The vorticity at which a superconducting disc nucleates in a non-uniform field

The linearized Ginzburg–Landau operator H = (−i∇ − A)² acts on the continuum disc r < 1, with ∂ψ/∂r = 0 at r = 1. The field is B = 2 + 8r², so A_φ = r + 2r³. Which angular factor e^(imφ) has the lowest level E, and what is E?

Bounds are rounded outwards (lower ones down, upper ones up). Gaps come from the printed numbers.

The enclosed flux is Φ = r² + 2r⁴ quanta, and sector m has the potential (m − Φ)²/r². Since 0 ≤ Φ ≤ 3, any m < 0 or m > 3 has a higher potential everywhere than the nearer of those two, and can't be lowest. Put x = r² and write the radial function as r^|m| f(x). For f > 0 obeying the boundary conditions, a sector's lowest level lies within the range of Hf/f (Barta). When its numerator and denominator are expanded in x^j(1 − x)^(n − j), with n the larger degree, Hf/f is a weighted mean of the ratios of their coefficients. Numerical solutions suggest separating the sectors at 2.55.

m = 0: Hf = −4x f″ − 4f′ + (x + 4x² + 4x³)f, with f′(1) = 0.
  f = 49 − 30x + 6x² + 7x³ − 2x⁴ + x⁵, f′ = −30 + 12x + 21x² − 8x³ + 5x⁴,
  Hf/f = (120 − 47x − 86x² + 210x³ − 189x⁴ + 50x⁵ + 21x⁶ − 4x⁷ + 4x⁸)/(49 − 30x + 6x² + 7x³ − 2x⁴ + x⁵).
The ratios are 120/49 ≈ 2.449, 913/362 ≈ 2.522, 2945/1168 ≈ 2.521, 5427/2157 ≈ 2.516, 6326/2503 ≈ 2.527, 4749/1877 ≈ 2.530, 2220/893 ≈ 2.486, 597/248 ≈ 2.407, 79/31 ≈ 2.548, all below 2.55.

m = 1: Hf = −4x f″ − 8f′ − (2 + 3x − 4x² − 4x³)f, with f′(1) = −½f(1).
  f = 68 − 39x − x² + 8x³ + 2x⁴ − 3x⁵ + x⁶, f′ = −39 − 2x + 24x² + 8x³ − 15x⁴ + 6x⁵,
  Hf/f = (176 − 102x + 7x² − 57x³ + 172x⁴ − 140x⁵ + 47x⁶ − 7x⁷ − 8x⁸ + 4x⁹)/(68 − 39x − x² + 8x³ + 2x⁴ − 3x⁵ + x⁶).
The ratios are 176/68 ≈ 2.588, 1482/573 ≈ 2.586, 5527/2135 ≈ 2.589, 11920/4621 ≈ 2.580, 16441/6413 ≈ 2.564, 15146/5930 ≈ 2.554, 9384/3662 ≈ 2.563, 3786/1460 ≈ 2.593, 894/342 ≈ 2.614, 92/36 ≈ 2.556, all above 2.55.

m = 2: Hf = −4x f″ − 12f′ − (4 + 7x − 4x² − 4x³)f, with f′(1) = −f(1).
  f = 7 − 5x + x², f′ = −5 + 2x,
  Hf/f = (32 − 61x + 59x² + x³ − 16x⁴ + 4x⁵)/(7 − 5x + x²).
The ratios are 32/7 ≈ 4.57, 99/30 ≈ 3.30, 135/51 ≈ 2.65, 132/43 ≈ 3.07, 79/18 ≈ 4.39, 19/3 ≈ 6.33, all above 2.55.

m = 3: Hf = −4x f″ − 16f′ − (6 + 11x − 4x² − 4x³)f, with f′(1) = −(3/2)f(1).
  f = 6 − 5x + x², f′ = −5 + 2x,
  Hf/f = (44 − 76x + 73x² − 7x³ − 16x⁴ + 4x⁵)/(6 − 5x + x²).
The ratios are 44/6 ≈ 7.33, 144/25 ≈ 5.76, 209/41 ≈ 5.10, 196/33 ≈ 5.94, 105/13 ≈ 8.08, 22/2 ≈ 11.00, all above 2.55.

So the ground state has m = 0. Polynomials fitted to flatten Hf/f about the numerical energies, checked exactly, for it and for m = 1, which lies about 0.0773 higher:
degree | E ≥ | E ≤ | m = 1 level ≥ | ≤ | E's gap/splitting | seconds
3 | 2.38 | 2.63 | 2.51 | 2.64 | 3.2 | 0.02
4 | 2.468 | 2.535 | 2.569 | 2.586 | 0.87 | 0.02
6 | 2.4993 | 2.5005 | 2.57711 | 2.57738 | 0.016 | 0.03
8 | 2.499908 | 2.499931 | 2.5772394 | 2.5772478 | 3.0e-4 | 0.02
11 | 2.499919371 | 2.499919389 | 2.5772435862 | 2.5772435884 | 2.3e-7 | 0.03

The candidate sectors' lowest levels are about 2.4999 (m = 0), 2.5772 (m = 1), 4.193 (m = 2) and 7.756 (m = 3).

The lowest sector as B is scaled:
factor | m | lower | upper
0.3 | 0 | 0.2522 | 0.2523
0.55 | 0 | 0.8262 | 0.8263
0.85 | 0 | 1.8720 | 1.8721
1 | 0 | 2.4999 | 2.5000
1.1 | 1 | 2.8655 | 2.8656